Onsager's bound for 60 fermions with three internal states around a charge 60

In atomic units and in the continuum, 60 fermions of unit mass, each with three internal states, around a fixed charge 60 have H = Σ (pᵢ²/2 − 60/rᵢ) + Σ 1/rᵢⱼ, with 1770 pairs. Bound the lowest energy E.

Final and intermediate bounds are rounded outwards (lower ones down, upper ones up), with their coefficients rounded in the safe direction. Gaps and percentages come from the printed numbers.

1. Bare shells. The repulsion is positive and can be dropped. The levels −1800/n², with 3n² places each, fill as 3, 12, 27, 18, so E ≥ −1800·(3 + 12/4 + 27/9 + 18/16) ≥ −18230.

2. Screened shells. Let v = δ/(e^(δr) − 1). Lowering the centrifugal 1/r² to v² + δv makes −60v solvable (Eckart), with levels −(60/n − nδ/2)²/2 for all ℓ < n. Once n²δ ≥ 120 a level counts as 0, which is higher. Their filled sum is at least
S = −(3/2)(60 − δ/2)² − 6(30 − δ)² − (27/2)(20 − 3δ/2)² = −16200 + 1260δ − 147δ²/4, if δ ≥ 15/2, which unbinds n = 4 and leaves 18 of the 60 at zero energy.
A cloud with potential Q(1/r − v) turns p²/2 − 60/r into Q/60 of the screened operator plus 1 − Q/60 of the bare one, and each is filled separately.

3. One kernel for everything. The kernel w = 1/r − v has a positive Fourier transform (Mathieu's inequality), and w(0) = δ/2. So the w-energy of 60 unit charges and a central −Q, self-energies included, isn't negative: Σ 1/rᵢⱼ ≥ QΣ w(rᵢ) − (60 + Q²)δ/4. Here and below, the rows show the best Q from a scan of integers, and a few others.
Q = 30: E ≥ (1/2)S − (1/2)·18230 − (60/4 + 900/4)δ ≥ −17220 + 390δ − 18.38δ², at least −15160 for δ = 11.
Q = 40: E ≥ (2/3)S − (1/3)·18230 − (60/4 + 1600/4)δ ≥ −16880 + 425δ − 24.5δ², at least −15040 for δ = 8.7.
Q = 60: E ≥ S − (60/4 + 3600/4)δ ≥ −16200 + 345δ − 36.75δ², at least −15680 for δ = 7.5.

4. Onsager's inequality. The kernel (1 − e^(−μr))/r < 1/r is positive definite, and completing its square about a potential u(r)/r with u(0) = 0 gives Σ 1/rᵢⱼ ≥ Σ u(rᵢ)/rᵢ − ½∫(u′² + u″²/μ²)dr − 30μ. For u = Q(1 − rv) the integral term is Q²(δ + δ³/(5μ²))(15 − π²)/36, and (15 − π²)/36 < 1/7. The best μ/δ is near (Q²/525)^(1/3).
Q = 30, μ = 1.2δ: E ≥ (1/2)S − (1/2)·18230 − (900/7 + 900/(35·1.2²) + 60·1.2/2)δ ≥ −17220 + 447.5δ − 18.38δ², at least −14500 for δ = 12.
Q = 45, μ = 1.6δ: E ≥ (3/4)S − (1/4)·18230 − (2025/7 + 2025/(35·1.6²) + 60·1.6/2)δ ≥ −16710 + 585.1δ − 27.57δ², at least −13610 for δ = 11.
Q = 60, μ = 1.9δ: E ≥ S − (3600/7 + 3600/(35·1.9²) + 60·1.9/2)δ ≥ −16200 + 660.2δ − 36.75δ², at least −13240 for δ = 9.

5. A trial state. For this bound, take the filling 1s³ 2p⁹ 2s³ 3d¹⁵ 3s³ 3p⁹ 4f¹⁸, which needn't be the atom's own. Average over determinants and drop exchange. By Newton's theorem each pair repels by at most ⟨1/r⟩ of its later member, so each subshell sees a point charge Z* and can be hydrogenic. Within a nodeless one there is a further factor 1 − C(4n, 2n)/16ⁿ, at most 5/8 for 1s, 0.73 for 2p, 0.78 for 3d and 0.81 for 4f. Some combination of hydrogenic 2p and 3p is orthogonal to the 2p already chosen, and serves as 3p with energy at most −Z*²/18; likewise for 2s and 3s.
1s³: Z* = 60 − 5/8 = 59.375, energy −3·59.375²/2 ≤ −5288
2p⁹: Z* = 60 − 3 − 4·0.73 = 54.08, energy −9·54.08²/8 ≤ −3290
2s³: Z* = 60 − 12 − 1 = 47, energy −3·47²/8 ≤ −828
3d¹⁵: Z* = 60 − 15 − 7·0.78 = 39.54, energy −15·39.54²/18 ≤ −1302
3s³: Z* = 60 − 30 − 1 = 29, energy −3·29²/18 ≤ −140
3p⁹: Z* = 60 − 33 − 4 = 23, energy −9·23²/18 ≤ −264
4f¹⁸: Z* = 60 − 42 − 8.5·0.81 = 11.115, energy −18·11.115²/32 ≤ −69
The sum is −11181, and rounding up, E ≤ −11180.

Result: −13240 ≤ E ≤ −11180. Relative to the trial state's total binding, 11180, the gaps are 63.1% (no repulsion), 34.5% (Onsager, one kernel) and 18.4% (Onsager). Screening with Q = 60 closes 70.8% of the first gap.

Uncertified slack: at Q = 60 and δ = 9 the true one-particle levels are 1s³ −1540, 2s³ −221, 2p⁹ −214, 3s³ −21, 3p⁹ −16, 3d¹⁵ −5.0, with 18 left near zero. They sum to about −7491, against S ≈ −7837, so step 2 loses 346. A numerical mean field with exchange gives −11820, which is 640 below the trial bound. That leaves 1074 of the gap 2060 to Onsager's step and that estimate's own error.

Second case. 60 fermions of unit mass, each with three internal states, around a fixed charge 69 have H = Σ (pᵢ²/2 − 69/rᵢ) + Σ 1/rᵢⱼ, with 1770 pairs.

1. Bare shells. The levels −4761/(2n²), with 3n² places each, fill as 3, 12, 27, 18, so E ≥ −(4761/2)·(3 + 12/4 + 27/9 + 18/16) = −385641/16 ≥ −24110.

2. Screened shells. Their filled sum is at least
S = −(3/2)(69 − δ/2)² − 6(69/2 − δ)² − (27/2)(23 − 3δ/2)² = −42849/2 + 1449δ − 147δ²/4, if δ ≥ 69/8, which unbinds n = 4 and leaves 18 of the 60 at zero energy.

3. Onsager's inequality. The kernel (1 − e^(−μr))/r < 1/r is positive definite, and completing its square about a potential u(r)/r with u(0) = 0 gives Σ 1/rᵢⱼ ≥ Σ u(rᵢ)/rᵢ − ½∫(u′² + u″²/μ²)dr − 30μ. The best μ/δ is near (Q²/525)^(1/3).
Q = 30, μ = 1.2δ: E ≥ (10/23)S − (13/23)·24110 − (900/7 + 900/(35·1.2²) + 60·1.2/2)δ ≥ −22950 + 447.5δ − 15.98δ², at least −19820 for δ = 14.
Q = 45, μ = 1.6δ: E ≥ (15/23)S − (8/23)·24110 − (2025/7 + 2025/(35·1.6²) + 60·1.6/2)δ ≥ −22360 + 585.1δ − 23.97δ², at least −18800 for δ = 12.
Q = 60, μ = 1.9δ: E ≥ (20/23)S − (3/23)·24110 − (3600/7 + 3600/(35·1.9²) + 60·1.9/2)δ ≥ −21780 + 660.2δ − 31.96δ², at least −18380 for δ = 10.
Q = 69, μ = 2.1δ: E ≥ S − (4761/7 + 4761/(35·2.1²) + 60·2.1/2)δ ≥ −21430 + 675.0δ − 36.75δ², at least −18340 for δ = 9.2.

4. A trial state.
1s³: Z* = 69 − 5/8 = 68.375, energy −3·68.375²/2 ≤ −7012
2p⁹: Z* = 69 − 3 − 4·0.73 = 63.08, energy −9·63.08²/8 ≤ −4476
2s³: Z* = 69 − 12 − 1 = 56, energy −3·56²/8 = −1176
3d¹⁵: Z* = 69 − 15 − 7·0.78 = 48.54, energy −15·48.54²/18 ≤ −1963
3s³: Z* = 69 − 30 − 1 = 38, energy −3·38²/18 ≤ −240
3p⁹: Z* = 69 − 33 − 4 = 32, energy −9·32²/18 = −512
4f¹⁸: Z* = 69 − 42 − 8.5·0.81 = 20.115, energy −18·20.115²/32 ≤ −227
The sum is −15606, and rounding up, E ≤ −15600.

Result: −18340 ≤ E ≤ −15600. Relative to the trial state's total binding, 15600, the gaps are 54.6% (no repulsion) and 17.6% (Onsager). Screening with Q = 69 closes 67.8% of the first gap.

Uncertified slack: at Q = 69 and δ = 9.2 the true one-particle levels are 1s³ −2074, 2s³ −320, 2p⁹ −313, 3s³ −42, 3p⁹ −37, 3d¹⁵ −24, with 18 left near zero. They sum to about −10818, against S ≈ −11204, so step 2 loses 386. A numerical mean field with exchange gives −16482, which is 882 below the trial bound. That leaves 1472 of the gap 2740 to Onsager's step and that estimate's own error.